He₄⁷⁺ as a long rectangle: a lower bound from the local energy, built term by term

An electron moves around these fixed nuclei, with positions (x, y, z) in bohr:
  1: charge 2 at (0.7, 0.35, 0)
  2: charge 2 at (0.7, −0.35, 0)
  3: charge 2 at (−0.7, 0.35, 0)
  4: charge 2 at (−0.7, −0.35, 0)
E is the ground-state energy. In atomic units, without the constant repulsion between the nuclei, H = −∇²/2 + V, where V is the sum over the nuclei of −(charge)/(distance from the nucleus). Write Δ for ∇².
A variational calculation with many Gaussians gives E ≈ −8.354 (computed). The task is to prove a lower bound without a basis set.

Terms that are alike share a coefficient, and are written as sums:
  Σ is over all the nuclei
  Σ_K is over the pairs (1, 2) and (3, 4), 0.70 apart
  Σ_L is over the pairs (1, 3) and (2, 4), 1.4 apart
  Σ_M is over the pairs (1, 4) and (2, 3), 1.6 apart
Inside a sum, a is the electron's distance from the first nucleus and b from the second. So |∇a| = 1 and Δa = 2/a, and c = ∇a·∇b is the cosine of the angle between the directions to the two nuclei. Also r² = x² + y² + z².

The local energy of φ = exp(−S) is
  W = Hφ/φ = V + ΔS/2 − |∇S|²/2.
For any state ψ, integration by parts gives ⟨ψ|H − W|ψ⟩ = ∫|∇ψ − ψ∇φ/φ|²/2 ≥ 0, so E ≥ inf W (Barta's inequality). Here S must be finite inside the region. It may have cusps, but no kink across a surface, which would add a delta function to W. W is concave in the coefficients of S, so optimizing them is a convex problem with one constraint for each configuration, and only a few constraints are active. Adding a multiple of f to S changes W at the rate Δf/2 − ∇S·∇f. It can raise the best bound by at most its coefficient times the sum of these rates, weighted by the active constraints' Lagrange multipliers. Limits are for ε → 0⁺. Where W diverges, the constraint is that its leading coefficient is not negative, and the rates are those of that coefficient. The rates use the printed coefficients. Multipliers and optimized values are only computed. The multipliers add up to 1, apart from those where W diverges, and negligible ones are left out. “Proved” means that W ≥ the bound was verified for all configurations by interval arithmetic on boxes, with 1/r as a coordinate far away, and with each pole bounded through its coefficient. Proved bounds are rounded down, and the gaps and their percentages come from the bounds and E as printed.

Start with S = α Σ(a), a product of orbitals on all the nuclei. W's poles at the nuclei must not be negative, so α ≥ 2. But far away all the ∇a are parallel, so |∇S|² tends to at least 64, and the best bound is only −32. S needs each cusp only near its own nucleus.

Each new term comes from a scan of simple ones, with additive constants sized from the variational calculation. Every candidate in turn is added, with all the coefficients roughly optimized, and one is picked by how close its bound comes to the computed E, with a penalty for a long formula. The other candidates shown are sampled afterwards, favouring those that gain, but leaving out any that beat it or nearly tie. Pairs of the candidates shown are tried too, though some may be skipped. A pair is kept only if it looks clearly better than those tried that include the term picked and have no tiny coefficient. The search also tries dropping a term that it added earlier, or changing any additive constant in it. These tries are reported only when they are adopted.

Round 1. About 110 candidates are tried for a term βf, including these:
  f = x²/(1 + r²), Δf = 2/(1 + r²) − 14x²/(1 + r²)² + 8r²x²/(1 + r²)³.
  f = Σ_M(ln(0.3 + ab)), Δf = Σ_M(2a/(b(0.3 + ab)) + 2b/(a(0.3 + ab)) + 2c/(0.3 + ab) − a²/(0.3 + ab)² − b²/(0.3 + ab)² − 2abc/(0.3 + ab)²).
  f = Σ_K(1/(0.3 + ab)), Δf = Σ_K(−2a/(b(0.3 + ab)²) − 2b/(a(0.3 + ab)²) − 2c/(0.3 + ab)² + 2a²/(0.3 + ab)³ + 2b²/(0.3 + ab)³ + 4abc/(0.3 + ab)³).
  f = 1/Σ(1/(3 + a)), for which, with m for the sum, ∇m = Σ((−1/(3 + a)²)∇a), Δm = Σ(2/(3 + a)³ − 2/(a(3 + a)²)) and Δf = 2|∇m|²/m³ − Δm/m².
  f = ln(Σ(exp(−1.5a))), for which, with m for the sum, ∇m = Σ((−1.5 exp(−1.5a))∇a), Δm = Σ((2.25 − 3/a) exp(−1.5a)) and Δf = Δm/m − |∇m|²/m².
  f = Σ_M(ln(1 + ab)), Δf = Σ_M(2a/(b(1 + ab)) + 2b/(a(1 + ab)) + 2c/(1 + ab) − a²/(1 + ab)² − b²/(1 + ab)² − 2abc/(1 + ab)²).
With all the coefficients optimized again:
  f | best β | bound
  x²/(1 + r²) | no gain (meaning under about 1% of what is left to gain)
  Σ_M(ln(0.3 + ab)) | 0.97 | −10.51
  Σ_K(1/(0.3 + ab)) | −0.54 | −11.12
  1/Σ(1/(3 + a)) | 39 | −8.92
  ln(Σ(exp(−1.5a))) | −2.1 | −8.62
  Σ_M(ln(1 + ab)) | 1.8 | −9.55
Keep ln(Σ(exp(−1.5a))), so that S = α Σ(a) + β ln(Σ(exp(−1.5a))).
With β = −2.14 and α = 0.05, E ≥ −8.63 is proved, which leaves a gap of 0.28 to the computed E.
At the optimum, the active constraints are:
  (1) (0.63, 0, 0.36), 0.51 from nuclei 1 and 2: multiplier 0.83
  (2) (0.9, 0.43, 0), 0.22 from nucleus 1: multiplier 0.17

Round 2. About 100 candidates are tried for a term γf, including these:
  f = Σ(a²/(2 + a)), Δf = Σ(6/(2 + a) − 6a/(2 + a)² + 2a²/(2 + a)³).
  f = Σ_M(ab/(2 + a + b)), Δf = Σ_M(2a/(b(2 + a + b)) + 2b/(a(2 + a + b)) + 2c/(2 + a + b) − 2a(2 + c)/(2 + a + b)² − 2b(2 + c)/(2 + a + b)² + 4ab(1 + c)/(2 + a + b)³).
  f = Σ_L(ab/(a + b)), Δf = Σ_L(2a/(b(a + b)) + 2b/(a(a + b)) + 2c/(a + b) − 2a(2 + c)/(a + b)² − 2b(2 + c)/(a + b)² + 4ab(1 + c)/(a + b)³).
  f = Σ_M(1/(a + b)), Δf = Σ_M(−2/(a(a + b)²) − 2/(b(a + b)²) + 4(1 + c)/(a + b)³).
  f = z²/(1 + r²)², Δf = 2/(1 + r²)² − 28z²/(1 + r²)³ + 24r²z²/(1 + r²)⁴.
  f = Σ_K(ab/(0.2 + a + b)), Δf = Σ_K(2a/(b(0.2 + a + b)) + 2b/(a(0.2 + a + b)) + 2c/(0.2 + a + b) − 2a(2 + c)/(0.2 + a + b)² − 2b(2 + c)/(0.2 + a + b)² + 4ab(1 + c)/(0.2 + a + b)³).
With all the coefficients optimized again:
  f | rates at (1), (2) | weighted sum | best γ | bound
  Σ(a²/(2 + a)) | 0.92, −2.7 | 0.30 | 0.32 | −8.524
  Σ_M(ab/(2 + a + b)) | 0.081, 0.019 | 0.070 | 0.30 | −8.610
  Σ_L(ab/(a + b)) | 0.024, 0.034 | 0.026 | no gain
  Σ_M(1/(a + b)) | 0.27, 1.5 | 0.48 | 0.12 | −8.572
  z²/(1 + r²)² | −0.43, 0.25 | −0.31 | −0.11 | −8.590
  Σ_K(ab/(0.2 + a + b)) | −0.20, −0.64 | −0.27 | −0.22 | −8.589
Keep Σ(a²/(2 + a)), so that S = α Σ(a) + β ln(Σ(exp(−1.5a))) + γ Σ(a²/(2 + a)).
With γ = 0.32, β = −2.33 and α = −0.18, E ≥ −8.531 is proved, which leaves a gap of 0.18.
At the optimum, the active constraints are:
  (1) (0.59, 0, 0.29), 0.47 from nuclei 1 and 2: multiplier 0.72
  (2) (0.98, 0.4, 0), 0.28 from nucleus 1: multiplier 0.24
  (3) (4.1, 2.5, 0), 4.0 from nucleus 1: multiplier 0.04

Round 3. About 100 candidates are tried for a term δf, including these:
  f = y²/(1 + r²)², Δf = 2/(1 + r²)² − 28y²/(1 + r²)³ + 24r²y²/(1 + r²)⁴.
  f = Σ_K(ln(1 + (a − b)²)), Δf = Σ_K(4(a − b)/(a(1 + (a − b)²)) − 4(a − b)/(b(1 + (a − b)²)) + 4(1 − c)/(1 + (a − b)²) + 8(a − b)²(c − 1)/(1 + (a − b)²)²).
  f = x²/(1 + r²)², Δf = 2/(1 + r²)² − 28x²/(1 + r²)³ + 24r²x²/(1 + r²)⁴.
  f = Σ_K(1/(a + b)), Δf = Σ_K(−2/(a(a + b)²) − 2/(b(a + b)²) + 4(1 + c)/(a + b)³).
  f = Σ_K((a − b)²/(a + b)²), Δf = Σ_K(4(a − b)/(a(a + b)²) − 4(a − b)/(b(a + b)²) + 4(1 − c)/(a + b)² − 4(a − b)²/(a(a + b)³) − 4(a − b)²/(b(a + b)³) + 12(1 + c)(a − b)²/(a + b)⁴).
With all the coefficients optimized again:
  f | rates at (1), (2), (3) | weighted sum | best δ | bound
  y²/(1 + r²)² | 0.49, 0.076, 0.016 | 0.37 | 0.20 | −8.460
  Σ_K(ln(1 + (a − b)²)) | 2.5, −0.73, −0.014 | 1.6 | 0.055 | −8.469
  x²/(1 + r²)² | −0.53, −0.45, 0.043 | −0.49 | −0.20 | −8.471
  Σ_K(1/(a + b)) | −0.13, 3.2, 0.18 | 0.68 | 0.0088 | −8.520
  Σ_K((a − b)²/(a + b)²) | 2.6, 1.5, 0.0059 | 2.2 | 0.0079 | −8.509
Keep y²/(1 + r²)², so that S = α Σ(a) + β ln(Σ(exp(−1.5a))) + γ Σ(a²/(2 + a)) + δy²/(1 + r²)².
With δ = 0.2, γ = 0.33, β = −2.36 and α = −0.203, E ≥ −8.462 is proved, which leaves a gap of 0.11.
At the optimum, the active constraints are:
  (1) (0.55, 0, 0.22), 0.44 from nuclei 1 and 2: multiplier 0.54
  (2) (0.71, 0.64, 0), 0.29 from nucleus 1: multiplier 0.42
  (3) (4.7, 2.1, 0), 4.4 from nucleus 1: multiplier 0.04

Round 4. Try other constants in the term Σ(a²/(2 + a)), written as Σ(a²/(k + a)):
  k = 1: −8.440
  k = 5: −8.512
  k = 10: −8.538
Keep k = 1, so that S = α Σ(a) + β ln(Σ(exp(−1.5a))) + γ Σ(a²/(1 + a)) + δy²/(1 + r²)².
With δ = 0.204, γ = 0.38, β = −2.426 and α = −0.32, E ≥ −8.443 is proved, which leaves a gap of 0.089.
At the optimum, the active constraints are:
  (1) (0.68, 0.31, 0.54), 0.54 from nucleus 1: multiplier 0.34
  (2) (0.58, 0, 0.37), 0.52 from nuclei 1 and 2: multiplier 0.33
  (3) (0.47, 0.65, 0), 0.38 from nucleus 1: multiplier 0.22
  (4) (0.5, 0, 0.2), 0.45 from nuclei 1 and 2: multiplier 0.11
  (5) (0.7 + ε, 0.35, 0), on nucleus 1: εW → α − 0.957β − 2 (to three digits), multiplier 0.67

Round 5. About 100 candidates are tried for a term ηf, including these:
  f = Σ(1/(0.1 + a²)), Δf = Σ(8a²/(0.1 + a²)³ − 6/(0.1 + a²)²).
  f = Σ_K((a − b)²/(a + b)²).
  f = Σ_M(1/(0.3 + ab)), Δf = Σ_M(−2a/(b(0.3 + ab)²) − 2b/(a(0.3 + ab)²) − 2c/(0.3 + ab)² + 2a²/(0.3 + ab)³ + 2b²/(0.3 + ab)³ + 4abc/(0.3 + ab)³).
  f = Σ_M(ln(a² + b²)), Δf = Σ_M(12/(a² + b²) − 4a²/(a² + b²)² − 4b²/(a² + b²)² − 8abc/(a² + b²)²).
With all the coefficients optimized again:
  f | rates at (1), (2), (3), (4), (5) | weighted sum | best η | bound
  Σ(1/(0.1 + a²)) | 26, 22, 25, 7.7, 0 | 22 | 0.00083 | −8.424
  Σ_K((a − b)²/(a + b)²) | 0.67, 1.7, 0.40, 3.0, −5.7 | −2.6 | −0.0034 | −8.435
  Σ_M(1/(0.3 + ab)) | 4.8, 2.6, 4.6, −1.1, −17 | −8.0 | −0.0034 | −8.426
  Σ_M(ln(a² + b²)) | −3.2, 0.84, −1.4, 5.0, 0 | −0.57 | −0.012 | −8.436
Keep Σ(1/(0.1 + a²)), so that S = α Σ(a) + β ln(Σ(exp(−1.5a))) + γ Σ(a²/(1 + a)) + δy²/(1 + r²)² + η Σ(1/(0.1 + a²)).
With η = 0.0008, δ = 0.2, γ = 0.35, β = −2.39 and α = −0.285, E ≥ −8.427 is proved, which leaves a gap of 0.073.
At the optimum, the active constraints are:
  (1) (0.73, 0.23, 0.61), 0.62 from nucleus 1: multiplier 0.49
  (2) (0.5, 0, 0), 0.40 from nuclei 1 and 2: multiplier 0.26
  (3) (0.51, 0.62, 0), 0.33 from nucleus 1: multiplier 0.17
  (4) (0.66, 0.45, 0), 0.11 from nucleus 1: multiplier 0.08
  (5) (0.7 + ε, 0.35, 0), on nucleus 1: εW → α − 0.957β − 2 (to three digits), multiplier 0.062

Round 6. About 100 candidates are tried for a term ζf, including these:
  f = Σ_L(ab/(2 + a + b)), Δf = Σ_L(2a/(b(2 + a + b)) + 2b/(a(2 + a + b)) + 2c/(2 + a + b) − 2a(2 + c)/(2 + a + b)² − 2b(2 + c)/(2 + a + b)² + 4ab(1 + c)/(2 + a + b)³).
  f = Σ_M(ln(0.3 + (a − b)²)), Δf = Σ_M(4(a − b)/(a(0.3 + (a − b)²)) − 4(a − b)/(b(0.3 + (a − b)²)) + 4(1 − c)/(0.3 + (a − b)²) + 8(a − b)²(c − 1)/(0.3 + (a − b)²)²).
  f = Σ_K((a − b)⁴), Δf = Σ_K(8(a − b)³/a − 8(a − b)³/b + 24(1 − c)(a − b)²).
  f = Σ_L(1/(a + b)), Δf = Σ_L(−2/(a(a + b)²) − 2/(b(a + b)²) + 4(1 + c)/(a + b)³).
  f = x²/√(1 + r²), Δf = −7x²/((1 + r²)√(1 + r²)) + 3r²x²/((1 + r²)²√(1 + r²)) + 2/√(1 + r²).
  f = Σ_M(ln(a + b)), Δf = Σ_M(2/(a(a + b)) + 2/(b(a + b)) − 2(1 + c)/(a + b)²).
  f = Σ_M(ab/(a + b)), Δf = Σ_M(2a/(b(a + b)) + 2b/(a(a + b)) + 2c/(a + b) − 2a(2 + c)/(a + b)² − 2b(2 + c)/(a + b)² + 4ab(1 + c)/(a + b)³).
With all the coefficients optimized again:
  f | rates at (1), (2), (3), (4), (5) | weighted sum | best ζ | bound
  Σ_L(ab/(2 + a + b)) | −0.963, 1.26, −0.484, 1.81, 0.412 | −0.056 | −0.063 | −8.423
  Σ_M(ln(0.3 + (a − b)²)) | −1.4, −5.8, 4.4, −5.0, −1.1 | −1.9 | −0.0096 | −8.410
  Σ_K((a − b)⁴) | 0.24, 0, −2.2, −11, −1.4 | −1.2 | −0.0046 | −8.421
  Σ_L(1/(a + b)) | 1.3, −1.9, 0.30, −2.4, −0.51 | −0.030 | no gain
  x²/√(1 + r²) | −0.21, 0.74, 0.98, 0.65, 0 | 0.31 | 0.025 | −8.420
  Σ_M(ln(a + b)) | −2.39, 4.06, −0.901, 2.60, 0.639 | −0.021 | no gain
  Σ_M(ab/(a + b)) | −1.6, 1.6, −0.55, 4.5, 1.0 | −0.040 | no gain
Keep Σ_M(ln(0.3 + (a − b)²)), so that S = α Σ(a) + β ln(Σ(exp(−1.5a))) + γ Σ(a²/(1 + a)) + δy²/(1 + r²)² + η Σ(1/(0.1 + a²)) + ζ Σ_M(ln(0.3 + (a − b)²)).
With ζ = −0.0096, η = 0.0009, δ = 0.15, γ = 0.36, β = −2.384 and α = −0.291, E ≥ −8.411 is proved, which leaves a gap of 0.057.

In all, S = −0.291 Σ(a) − 2.384 ln(Σ(exp(−1.5a))) + 0.36 Σ(a²/(1 + a)) + 0.15y²/(1 + r²)² + 0.0009 Σ(1/(0.1 + a²)) − 0.0096 Σ_M(ln(0.3 + (a − b)²))
gives E ≥ −8.411. The gap is 0.68% of the binding energy, −E.